A ground-state bootstrap for the ANNNI chain

Each site n ∈ ℤ has a spin ½, with Pauli matrices Xₙ, Yₙ, Zₙ, and

H = Σₙ [−XₙXₙ₊₁ + 0.5 XₙXₙ₊₂ − 1.5 Zₙ].

Without a trial state, bound ⟨XₙXₙ₊₁⟩ and the energy per site, e, in every translation-invariant ground state.

Bounds are rounded outwards (lower ones down, upper ones up). Widths and percentages come from the printed bounds.

A ground state is stationary and no local operator A can lower its energy, so ⟨[H, A]⟩ = 0 and ⟨A†[H, A]⟩ ≥ 0. Here

[H, Xₙ] = 2i(−1.5Yₙ),
[H, Yₙ] = 2i(1.5Xₙ − Xₙ₋₁Zₙ − ZₙXₙ₊₁ + 0.5Xₙ₋₂Zₙ + 0.5ZₙXₙ₊₂),
[H, Zₙ] = 2i(Xₙ₋₁Yₙ + YₙXₙ₊₁ − 0.5Xₙ₋₂Yₙ − 0.5YₙXₙ₊₂).

A semidefinite program over locally translation-invariant density matrices on four spins gives only ⟨XₙXₙ₊₁⟩ ≥ −1. Each line adds one equation, or the real part of one inequality, rescaled and with its strings translated to the origin. It was picked for its gain and brevity, from up to 12 violated ones tried at that step. Its value at the previous optimum and the program's new bound follow. Any last steps that gained almost nothing are left out.
- A = 2Z₁ − iY₁X₂: ⟨3Z₁ + 12X₁X₂ − 9X₁X₃ + 2X₁X₄⟩ ≥ 4 (was −23.00), and now ⟨XₙXₙ₊₁⟩ ≥ −0.265.
- A = X₁ + iY₁: ⟨3Z₁ + 2X₁X₂ − X₁X₃⟩ ≥ 3 (was 1.54), and now ⟨XₙXₙ₊₁⟩ ≥ −0.064.
- A = X₁Y₂: ⟨2Z₁ − 3X₁X₂ + 3Y₁Y₂ − X₁X₂Z₃ + 2X₁Z₂X₃ − X₁Z₂X₄⟩ = 0 (was 2.06), and now ⟨XₙXₙ₊₁⟩ ≥ 0.012.
- A = X₁X₂ + Y₁Y₂ − Z₁Z₂: ⟨X₁X₂ − X₁X₄⟩ ≥ 0 (was −0.12), and now ⟨XₙXₙ₊₁⟩ ≥ 0.019.

Starting afresh from ⟨XₙXₙ₊₁⟩ ≤ 1:
- A = 2X₂ + 2iY₂ + iY₁Z₂: ⟨23Z₁ + 14X₁X₂ − 6Y₁Y₂ − 12X₁X₃ + 4X₁Z₂X₃ − 2Z₁X₂X₃ − 2X₁Z₃X₄⟩ ≥ 24 (was 2.00), and now ⟨XₙXₙ₊₁⟩ ≤ 0.467.
- A = Y₁X₂: ⟨2Z₁ − 3X₁X₂ + 3Y₁Y₂ + 2X₁Z₂X₃ − Z₁X₂X₃ − X₁Z₃X₄⟩ = 0 (was −1.71), and now ⟨XₙXₙ₊₁⟩ ≤ 0.345.
- A = X₁ + 2Z₁X₂ + 2iZ₁Y₂: ⟨23Z₁ + 26X₁X₂ − 6Y₁Y₂ − 24X₁X₃ − 16X₁X₂Z₃ + 4X₁Z₂X₃ + 2Z₁X₂X₃ + 8X₁X₃Z₄ + 2X₁Z₃X₄⟩ ≥ 24 (was 23.70), and now ⟨XₙXₙ₊₁⟩ ≤ 0.342.

Starting afresh from e ≤ 1.948:
- A = Z₂ − iX₁Y₂ + Y₁Y₂: ⟨14Z₁ + 17X₁X₂ − 3Y₁Y₂ − 6Z₁Z₂ − 12X₁X₃ + 2X₁X₄ − 3Z₁X₂X₃ + 2Z₁X₂X₄ + X₁Z₃X₄⟩ ≥ 10 (was −34.66), and now e ≤ −0.058.
- A = 2X₁ + iY₁: ⟨15Z₁ + 4X₁X₂ − 2X₁X₃⟩ ≥ 12 (was −1.46), and now e ≤ −1.192.
- A = 2X₂ + 2iY₂ + iY₁Z₂: ⟨23Z₁ + 14X₁X₂ − 6Y₁Y₂ − 12X₁X₃ + 4X₁Z₂X₃ − 2Z₁X₂X₃ − 2X₁Z₃X₄⟩ ≥ 24 (was 18.51), and now e ≤ −1.384.

The state may be averaged over complex conjugation and over the Pauli strings that commute with H, which settles many equations. With the remaining ones that fit the window (for single strings A within it), and the inequalities of all A on k adjacent spins, the bounds are as follows. Widths are those of e, relative to the estimate |e| ≈ 1.65009 from the trial state below.

spins | k | equations | ⟨XₙXₙ₊₁⟩ | e | width / |e| | time
3 | 1 | 0 | −0.072 to 0.456 | −1.733 to −1.499 | 14% | 0.08 s
4 | 2 | 2 | 0.098 to 0.322 | −1.662 to −1.579 | 5.0% | 0.1 s
5 | 3 | 14 | 0.191 to 0.246 | −1.661 to −1.633 | 1.7% | 0.5 s
6 | 3 | 68 | 0.206 to 0.236 | −1.6542 to −1.634 | 1.2% | 8 s

A matrix-product state of bond dimension 16 has ⟨XₙXₙ₊₁⟩ = 0.2198 and proves e ≤ −1.65009. On six spins:

conditions | ⟨XₙXₙ₊₁⟩
equations only | −0.794 to 0.644
equations, k = 1 | 0.158 to 0.317
equations, k = 2 | 0.184 to 0.256
equations, k = 3 | 0.206 to 0.236
e ≤ −1.65009 only | 0.183 to 0.265
equations, k = 3, e ≤ −1.65009 | 0.211 to 0.230

The interval from commutators, of width 0.030, is 2.7 times narrower than the one from the trial energy, of width 0.082. On six spins positivity alone gives e ≥ −1.6542, and commutators add nothing to these digits. Without a trial state, the best bounds are 0.206 ≤ ⟨XₙXₙ₊₁⟩ ≤ 0.236 and −1.6542 ≤ e ≤ −1.634. They come from the first table's row for six spins. The programs' certificates are not printed.